Three-spin clusters in a Heisenberg magnet on an infinite diamond chain

Site i has spin sᵢ and spin vector Sᵢ (ħ = 1). H is the sum of h over all shifts of the site numbers by multiples of 3. Enclose the ground-state energy per cell, e₀, for
  (a) h = 4S₁·S₂ + 4S₁·S₃ + 4S₂·S₃ + S₂·S₄ + S₃·S₄, with all spins 1/2
  (b) h = −S₁·S₂ − S₁·S₃ + S₂·S₃ + 3S₂·S₄ + 3S₃·S₄, with all spins 1/2
  (c) h = S₁·S₂ + S₁·S₃ + S₂·S₃ + 4S₂·S₄ + 4S₃·S₄, with all spins 1/2

Bounds are rounded outwards (lower ones down, upper ones up). Percentages come from the rounded numbers as printed.

(a) Giving each term its own lowest eigenvalue, e₀ ≥ −21/2. On the doublets of three spins ½, the swaps 2Sᵢ·Sⱼ + ½ act as reflections in mirrors 60° apart. So a cluster with couplings u, v, w has the levels −(u + v + w)/4 ± R/2, with R² = u² + v² + w² − uv − uw − vw, and a quartet at (u + v + w)/4. Translates of a term count as the same term. Split h into these parts:
  (7/2)S₁·S₂ + (7/2)S₁·S₃ + (7/2)S₂·S₃ has R² = 49/4 + 49/4 + 49/4 − 49/4 − 49/4 − 49/4 = 0, minimum −21/8
  (1/2)S₂·S₃ + (1/2)S₂·S₄ + (1/2)S₃·S₄ has R² = 1/4 + 1/4 + 1/4 − 1/4 − 1/4 − 1/4 = 0, minimum −3/8
  (1/2)S₂·S₄ + (1/2)S₄·S₆ has R² = 1/4 + 1/4 − 1/4 = 1/4, minimum −1/2
  (1/2)S₃·S₄ + (1/2)S₄·S₅ has R² = 1/4, minimum −1/2
The shared terms add up: 7/2 + 1/2 = 4 for S₁·S₂, S₁·S₃, S₂·S₃; 1/2 + 1/2 = 1 for S₂·S₄, S₃·S₄. So e₀ ≥ −4.

For an upper bound, take the state, repeated every six sites, with
  S₁ + S₄ (spin 1) and S₂ + S₃ (spin 1) coupled to spin 0, with scalar product −2
  the singlet S₅·S₆ = −3/4
In a group of sites at its largest spin p, Sᵢ acts as sᵢ/p times the group's spin, and an inner bond gives sᵢsⱼ. A bond between separate factors of the state gives ⟨Sᵢᶻ⟩⟨Sⱼᶻ⟩. Two cells give e₀ ≤ [4·(−1/2) + 4·(−1/2) + 4·(1/4) − 1/2 − 1/2 + 4·(−3/4)]/2 = −7/2 = −3.5.

Hence −4 ≤ e₀ ≤ −3.5, a gap of 14% of the trial energy's depth below the spectrum's mean (at 0). A ring of 12 sites gives −3.500 (uncertified).

(b) Term by term, e₀ ≥ −23/4. Split h into these parts:
  −S₁·S₂ ≥ −1/4
  −S₁·S₃ ≥ −1/4
  S₂·S₃ + 3S₂·S₄ + 3S₃·S₄ has R² = 1 + 9 + 9 − 3 − 3 − 9 = 4, minimum −11/4
So e₀ ≥ −13/4 = −3.25.

For an upper bound, take the state, repeated every six sites, with
  S₂ + S₃ (spin 1) and S₄ coupled to spin 1/2 up, with scalar product −1 and ⟨S₂ᶻ⟩ = ⟨S₃ᶻ⟩ = 1/3, ⟨S₄ᶻ⟩ = −1/6
  S₇ and S₅ + S₆ (spin 1) coupled to spin 1/2 down, with scalar product −1 and ⟨S₅ᶻ⟩ = ⟨S₆ᶻ⟩ = −1/3, ⟨S₇ᶻ⟩ = 1/6
The moments follow from a rule: if spins p and q are coupled to total spin S with Sᶻ = S, the first has the mean z component [S(S+1) + p(p+1) − q(q+1)]/(2S + 2). Two cells give e₀ ≤ [−(1/6)·(1/3) − (1/6)·(1/3) + 1/4 + 3·(−1/2) + 3·(−1/2) − (−1/6)·(−1/3) − (−1/6)·(−1/3) + 1/4 + 3·(−1/2) + 3·(−1/2)]/2 = −103/36 ≤ −2.8611.

Hence −3.25 ≤ e₀ ≤ −2.8611, a gap of 14% of the trial energy's depth below the spectrum's mean (at 0). A ring of 12 sites gives −3.021.

(c) Term by term, e₀ ≥ −33/4. Split h into these parts:
  S₂·S₃ + 3S₂·S₄ + 3S₃·S₄ has R² = 4, minimum −11/4
  S₂·S₄ + S₄·S₆ has R² = 1 + 1 − 1 = 1, minimum −1
  S₃·S₄ + S₄·S₅ has R² = 1, minimum −1
Here 3 + 1 = 4 for S₂·S₄, S₃·S₄. So e₀ ≥ −19/4 = −4.75.

For an upper bound, take the state, repeated every three sites, with
  S₂ + S₃ (spin 1) and S₄ coupled to spin 1/2 up, with scalar product −1 and ⟨S₂ᶻ⟩ = ⟨S₃ᶻ⟩ = 1/3, ⟨S₄ᶻ⟩ = −1/6
This gives ⟨h⟩ = (−1/6)·(1/3) + (−1/6)·(1/3) + 1/4 + 4·(−1/2) + 4·(−1/2) = −139/36 ≤ −3.8611.

Hence −4.75 ≤ e₀ ≤ −3.8611, a gap of 23% of the trial energy's depth below the spectrum's mean (at 0). A ring of 12 sites gives −3.953.